Certifying the spin gap of an acyclic C₁₂H₁₄ non-Kekulé diradical in the Hubbard model

The molecule is C₁₂H₁₄, with the SMILES [CH2]C=C(C=C)C(=C)C(=C)C([CH2])=C. Its 12 carbons, numbered in that order, have one π orbital each, and the 11 bonds are 1–2–3–4–5, 6–7, 8–9, 10–11, 3–6, 6–8, 8–10 and 10–12. The Hamiltonian is H = −t Σ hᵢⱼ + U Σ nᵢ↑nᵢ↓, where hᵢⱼ = Σσ (c†ᵢσ cⱼσ + h.c.) hops along a bond. Here t = 1 and U = 1.5, so energies are in units of t.

For 12 π electrons in this finite lattice model, E(S) is the lowest energy with total spin S. Which spin lies lowest, and by how much?

Bounds are rounded outwards (lower ones down, upper ones up). Gaps and ratios come from the rounded numbers.

The Hückel levels are ±2.251, ±1.795, ±1.161, ±1, ±0.603 and 0 (twice), so 12 free electrons leave an open shell, with two in the two orbitals at 0. That level is spanned by |1⟩ − |3⟩ + |5⟩ + |7⟩ and |11⟩ − |12⟩, which share no atom. Atoms 1, 3, 5, 7, 8, 11 and 12 form one sublattice, against five in the other, so Lieb's theorem gives S = 1, but not the size of the gap. The table has the first four of the seven possible spins.

S | multiplets | free electrons | E(S) ≤ (Lanczos vector)
0 | 226,512 | −13.62 | −9.9729
1 | 382,239 | −13.62 | −9.9784
2 | 196,625 | −12.41 | −9.1612
3 | 44,044 | −10.41 | −7.6956

The trial states suggest Δ = E(0) − E(1) ≈ 0.0055, but a positive lower bound on Δ needs a lower bound on E(0) above −9.9784. We minimize ⟨H⟩ over moments for which ⟨A†B⟩ is a positive semidefinite matrix, and verify the dual solution in interval arithmetic. The sector enters as ⟨A†Z⟩ = 0 for Z = Σnᵢ − 12 and the total Sᶻ − S and S⁺, which annihilate a multiplet's top state. Moments are averaged over particle–hole conjugation and the four permutations of the atoms that preserve H. Rung 0 draws A and B from 1, cᵢσ, nᵢ, nᵢ↑nᵢ↓, cᵢ↑cᵢ↓ and the spins Sᵢ, and each later rung adds a family, all together with adjoints, spin-rotated images and i ↔ j.

rung | added | moments | seconds | E(0) ≥ | E(1) ≥ | Δ ≥ | Δ ≤
0 | – | 190 and 335 | 0.3 | −13.6197 | −13.6197 | −3.6413 | 3.6468
1 | nᵢ↓cᵢ↑ on the 12 atoms | 246 and 452 | 0.3 | −10.4776 | −10.2601 | −0.4992 | 0.2872
2 | Sᶻᵢcⱼ↑ + S⁻ᵢcⱼ↓ on the 11 bonds | 420 and 832 | 1.1 | −10.1696 | −10.0817 | −0.1912 | 0.1088
3 | Sᶻᵢcₖ↑ + S⁻ᵢcₖ↓ on the 14 pairs i, k two bonds apart | 797 and 1630 | 4.8 | −10.0727 | −10.0368 | −0.0943 | 0.0639
4 | c†ⱼ↓cᵢ↑cᵢ↓ on the 11 bonds | 1157 and 2400 | 12 | −10.0656 | −10.0316 | −0.0872 | 0.0587
5 | nᵢcⱼ↑ on the 11 bonds | 1577 and 3312 | 26 | −10.0377 | −10.0069 | −0.0593 | 0.0340
6 | c†ᵢσ cⱼσ′ and cᵢσ cⱼσ′ on the 11 bonds | 1744 and 3677 | 38 | −10.0364 | −10.0056 | −0.0580 | 0.0327

No rung proves Δ > 0: the last leaves 0.0635 between the bounds on E(0), which is 12 times the expected gap. The differences of each rung's two lower bounds, −0.2175, −0.0879, −0.0359, −0.0340, −0.0308 and −0.0308 from rung 1 on, are only estimates, and rungs 1, 2, 3, 4, 5 and 6 have the sign opposite to the trial states'.

Fixing Sᶻ = 0 alone could never prove this order, since the triplet has such a component too. At rung 3 the bound with no condition on the spin is −10.0817, against −10.0727 for S = 0.

Some uncertified moments at rung 6, beside the symmetry-averaged trial states', are:

moment | S = 0, optimum | S = 0, trial | S = 1, optimum | S = 1, trial
⟨Sᶻ₁⟩ | 0.000 | 0.000 | 0.151 | 0.158
⟨Sᶻ₂⟩ | 0.000 | 0.000 | −0.039 | −0.043
⟨Sᶻ₃⟩ | 0.000 | 0.000 | 0.145 | 0.154
⟨Sᶻ₆⟩ | 0.000 | 0.000 | −0.033 | −0.038
⟨Sᶻ₇⟩ | 0.000 | 0.000 | 0.164 | 0.168
⟨Sᶻ₈⟩ | 0.000 | 0.000 | 0.022 | 0.023
⟨Sᶻ₉⟩ | 0.000 | 0.000 | −0.037 | −0.051
⟨Sᶻ₁₀⟩ | 0.000 | 0.000 | −0.052 | −0.054
⟨h₁₂⟩ | 1.567 | 1.577 | 1.573 | 1.579
⟨h₂₃⟩ | 0.990 | 0.981 | 0.982 | 0.979
⟨h₃₆⟩ | 0.932 | 0.905 | 0.918 | 0.909
⟨h₆₇⟩ | 1.423 | 1.466 | 1.432 | 1.456
⟨h₆₈⟩ | 0.770 | 0.735 | 0.768 | 0.743
⟨h₈₉⟩ | 1.586 | 1.620 | 1.580 | 1.607
⟨h₈,₁₀⟩ | 0.720 | 0.696 | 0.720 | 0.705
⟨h₁₀,₁₁⟩ | 1.251 | 1.259 | 1.250 | 1.256
electrons per orbital at −1.000 | 1.941 | 1.940 | 1.939 | 1.940
electrons per orbital at −0.603 | 1.897 | 1.916 | 1.883 | 1.905
electrons per orbital at 0.000 | 1.000 | 1.000 | 1.000 | 1.000
electrons per orbital at 0.603 | 0.104 | 0.084 | 0.117 | 0.095

For other values of U the first rungs give these lower bounds on Δ.

U | E(1) ≤ | E(0) ≤ | difference | rung 1 | rung 2 | rung 3 | rung 4
1 | −11.064 | −11.062 | 0.002 | −0.333 | −0.125 | −0.062 | −0.057
2 | −9.014 | −9.005 | 0.009 | −0.656 | −0.256 | −0.126 | −0.117
4 | −6.206 | −6.185 | 0.021 | −1.059 | −0.416 | −0.189 | −0.180
8 | −3.565 | −3.545 | 0.020 | −1.107 | −0.400 | −0.139 | −0.134
16 | −1.859 | −1.847 | 0.012 | −0.756 | −0.243 | −0.056 | −0.054